He⁺ in a hard sphere with a square-planar field

In atomic units and without spin, H = ½p² − 2/r + 20(x⁴ − 6x²y² + y⁴) in the continuum ball r < 1, with ψ = 0 at its wall. Enclose E, the lowest level with L_z ≡ 0 mod 4, odd parity in y and even parity in z. Levels are counted within that sector.

Bounds are rounded outwards (lower ones and floors down, upper ones up). Gaps come from the printed numbers.

Split off U = 20(x⁴ − 6x²y² + y⁴), which is at least −20 in the ball. The rest separates, and local energies bound its first levels:
level | orbital (m) | at least | with U = −20
1 | 5g (4) | 30.58 | 10.58
2 | 7i (4) | 52.55 | 32.55
3 | 6g (4) | 65.00 | 45.00
4 | 9l (4) | 79.21 | 59.21

Try f = r⁴(1 − r)Y(4, 4), where Y(ℓ, m) are normalized spherical harmonics with Condon–Shortley signs, taken real and going as sin mφ.
  (x⁴ − 6x²y² + y⁴)Y(4, 4) = r⁴[(8√17017/2431)Y(8, 8)], and ⟨r⁴⟩ = 143/340.
With ⟨½p²⟩ = 39 and ⟨1/r⟩ = 13/10, E ≤ 39 − 2.6 ≤ 36.40, and the variance is 890.5. Temple's bound E ≥ ⟨H⟩ − variance/(ρ − ⟨H⟩) needs a floor ρ under level 2 but above ⟨H⟩, and 32.55 is too low.

To raise it, replace U by sU − 20(1 − s), so that every level rises with s. A floor ρ for one level then stays valid at larger s. There, each negative root of (H − ρ)v = μ(H − ρ)²v in a basis gives a floor ρ + 1/μ for one of the levels below (Lehmann). With 100 polynomials, and each s chosen beforehand from their Ritz values:
s | floor used | new floors, from level 1 | seconds, given the matrices
0.7 | 59.21 for level 4 | 24.50, 46.49, 58.83 | 0.005
1 | 58.83 for level 3 | 30.41, 52.43 | 0.004
With ρ = 52.43 as the floor for level 2, the single function f gives E ≥ 36.400 − 890.5/16.03 ≥ −20. Four orthogonal functions, each normalized, do better:
function | row of H | row of H² | coefficient
r⁴(1 − r)Y(4, 4) | 36.4000, 17.9337, 3.9814, 0 | 2215.451, 4337.864, 631.712, 332.151 | 50
r⁴(1 − r)(r − 11/14)Y(4, 4) | 17.9337, 86.5455, 2.9283, 2.6891 | 4337.864, 15977.685, 864.327, 1220.849 | −14
r⁸(1 − r)Y(8, 8) | 3.9814, 2.9283, 102.6667, 53.5705 | 631.712, 864.327, 18607.568, 34433.801 | −3
r⁸(1 − r)(r − 19/22)Y(8, 8) | 0, 2.6891, 53.5705, 210.0936 | 332.151, 1220.849, 34433.801, 107700.738 | 1
That mixture has ⟨H⟩ ≈ 82644.6713/2706 ≈ 30.5413, ⟨H²⟩ ≈ 2547931.4/2706 ≈ 941.586 and variance 8.81, so 30.13 ≤ E ≤ 30.55.

Lehmann's lower bound is Temple's for the best mixture. Here it and Ritz's upper bound use polynomials in r, x, y and z that vanish at the wall, and Δ ≈ 22.0 is the distance to level 2.
degree | functions | Lehmann from 32.55 | Lehmann from 52.43 | Ritz | gap/Δ | seconds, given the matrices
5 | 1 | no bound | −20 | 37 | 2.6 | 0.003
6 | 2 | 20 | 29.87 | 30.65 | 0.035 | 0.003
7 | 4 | 25.3 | 30.14 | 30.61 | 0.021 | 0.004
8 | 6 | 26.0 | 30.19 | 30.59 | 0.018 | 0.003
9 | 10 | 27.2 | 30.27 | 30.48 | 0.0095 | 0.003
11 | 20 | 30.378 | 30.4083 | 30.4114 | 1.4e-4 | 0.003
13 | 35 | 30.388 | 30.4093 | 30.4111 | 8.2e-5 | 0.004
15 | 56 | 30.410763 | 30.4108187 | 30.4108247 | 2.7e-7 | 0.005

The best function has ⟨x⁴ − 6x²y² + y⁴⟩ ≈ −0.0177 (f has 0), and its largest weights are 0.9963 on Y(4, 4), 0.0036 on Y(8, 8), 9.8e-6 on Y(6, 4), 4.7e-6 on Y(12, 12) and 1.8e-7 on Y(8, 4) (uncertified).

Scaling the applied field:
factor | steps in s | level 2's floor before | after | lower | upper
0.1 | 0 | 50.55 | 50.55 | 30.5849 | 30.5850
0.3 | 1 | 46.55 | 52.54 | 30.5709 | 30.5710
0.7 | 1 | 38.55 | 50.41 | 30.5007 | 30.5008
1 | 2 | 32.55 | 52.43 | 30.4108 | 30.4109
1.3 | 2 | 26.55 | 51.07 | 30.2885 | 30.2886